An electron in a nanocrystal of cubic symmetry with 32 facets

In nm, the crystal is cut out by x + y + z ≤ 9 and 2x + y ≤ 14, with their images under every permutation and sign change of x, y and z. Bound the lowest eigenvalue λ of the continuum −∇² with hard walls, and the confinement energy 38.1λ/m meV for an effective mass of m = 0.2 electron masses.

Bounds are rounded outwards (lower ones down, upper ones up). Gaps, percentages and energies in meV come from the printed bounds.

facet | copies | corners | area | distance from (0, 0, 0) | copies×area/distance
x + y + z = 9 | 8 | (19/3, 4/3, 4/3), (5, 4, 0), (4, 5, 0), (4/3, 19/3, 4/3), (0, 5, 4), (0, 4, 5), (4/3, 4/3, 19/3), (4, 0, 5), (5, 0, 4) | 49√3/2 | 3√3 | 196/3
2x + y = 14 | 24 | (19/3, 4/3, −4/3), (5, 4, 0), (19/3, 4/3, 4/3), (7, 0, 0) | 8√5/3 | 14√5/5 | 160/7

The volume is 588 + 896/3 = 2660/3, and a ball of that volume has a lower level (Faber–Krahn), so λ ≥ 0.2778. A trial state that is constant on scaled copies of the surface gives λ ≤ π²Σ(area/distance)/(3×volume) ≈ π²×88.190/(3×886.67), at most 0.3273.

The section at height z or −z has the area S = 130 − 4z − 8z² for 0 ≤ z ≤ 4/3, 146 − 28z + z² for 4/3 ≤ z ≤ 4, 162 − 36z + 2z² for 4 ≤ z ≤ 5, 62 + 4z − 2z² for 5 ≤ z ≤ 19/3 and 784 − 224z + 16z² for 19/3 ≤ z ≤ 7. By Faber–Krahn in the plane it costs at least V = (2.4048255…)²π/S, so the lowest level of −f″ + Vf is a lower bound. With each slab's least V, integrate −f″ + Vf = 0.251f downwards from f(7) = 0:

down to z | largest S | V ≥ | −f′/f
6.8 | 0.6400 | 28.3 | 6.74
6.4 | 5.760 | 3.15 | 2.32
6 | 14.00 | 1.29 | 1.44
5.6 | 21.68 | 0.838 | 1.07
5.2 | 28.72 | 0.632 | 0.860
4.8 | 35.28 | 0.514 | 0.719
4.4 | 42.32 | 0.429 | 0.615
4 | 50.00 | 0.363 | 0.530
3.6 | 58.16 | 0.312 | 0.457
3.2 | 66.64 | 0.272 | 0.394
2.8 | 75.44 | 0.240 | 0.336
2.4 | 84.56 | 0.214 | 0.283
2 | 94.00 | 0.193 | 0.234
1.6 | 103.8 | 0.175 | 0.186
1.2 | 113.7 | 0.159 | 0.138
0.8 | 121.7 | 0.149 | 0.092
0.4 | 127.1 | 0.142 | 0.047
0 | 130.0 | 0.139 | 0.0015

With no node and f still growing at the middle, λ ≥ 0.251. Among states even under x → −x, y → −y and z → −z, Liu's Crouzeix–Raviart bound (9018 faces) puts the first two levels above 0.281 and 0.781. Given the second, Lehmann–Goerisch turns each Ritz upper bound into a lower one, here with polynomials on 60 tetrahedra:

degree | functions | lower | upper | gap/upper | time
2 | 94 | 0.2926 | 0.2981 | 1.8% | 20 ms
3 | 300 | 0.29459 | 0.29482 | 0.078% | 40 ms
4 | 692 | 0.294673 | 0.294739 | 0.022% | 80 ms
6 | 2274 | 0.294701 | 0.294714 | 0.0044% | 0.4 s

With 0.294701 ≤ λ ≤ 0.294714, the energy is 56.1405 to 56.1431 meV, of which Faber–Krahn proves 94% and the slices 85%. The lowest level that is odd under x → −x lies in [0.59585, 0.59609], by the same method, so it is 57.366 to 57.415 meV higher.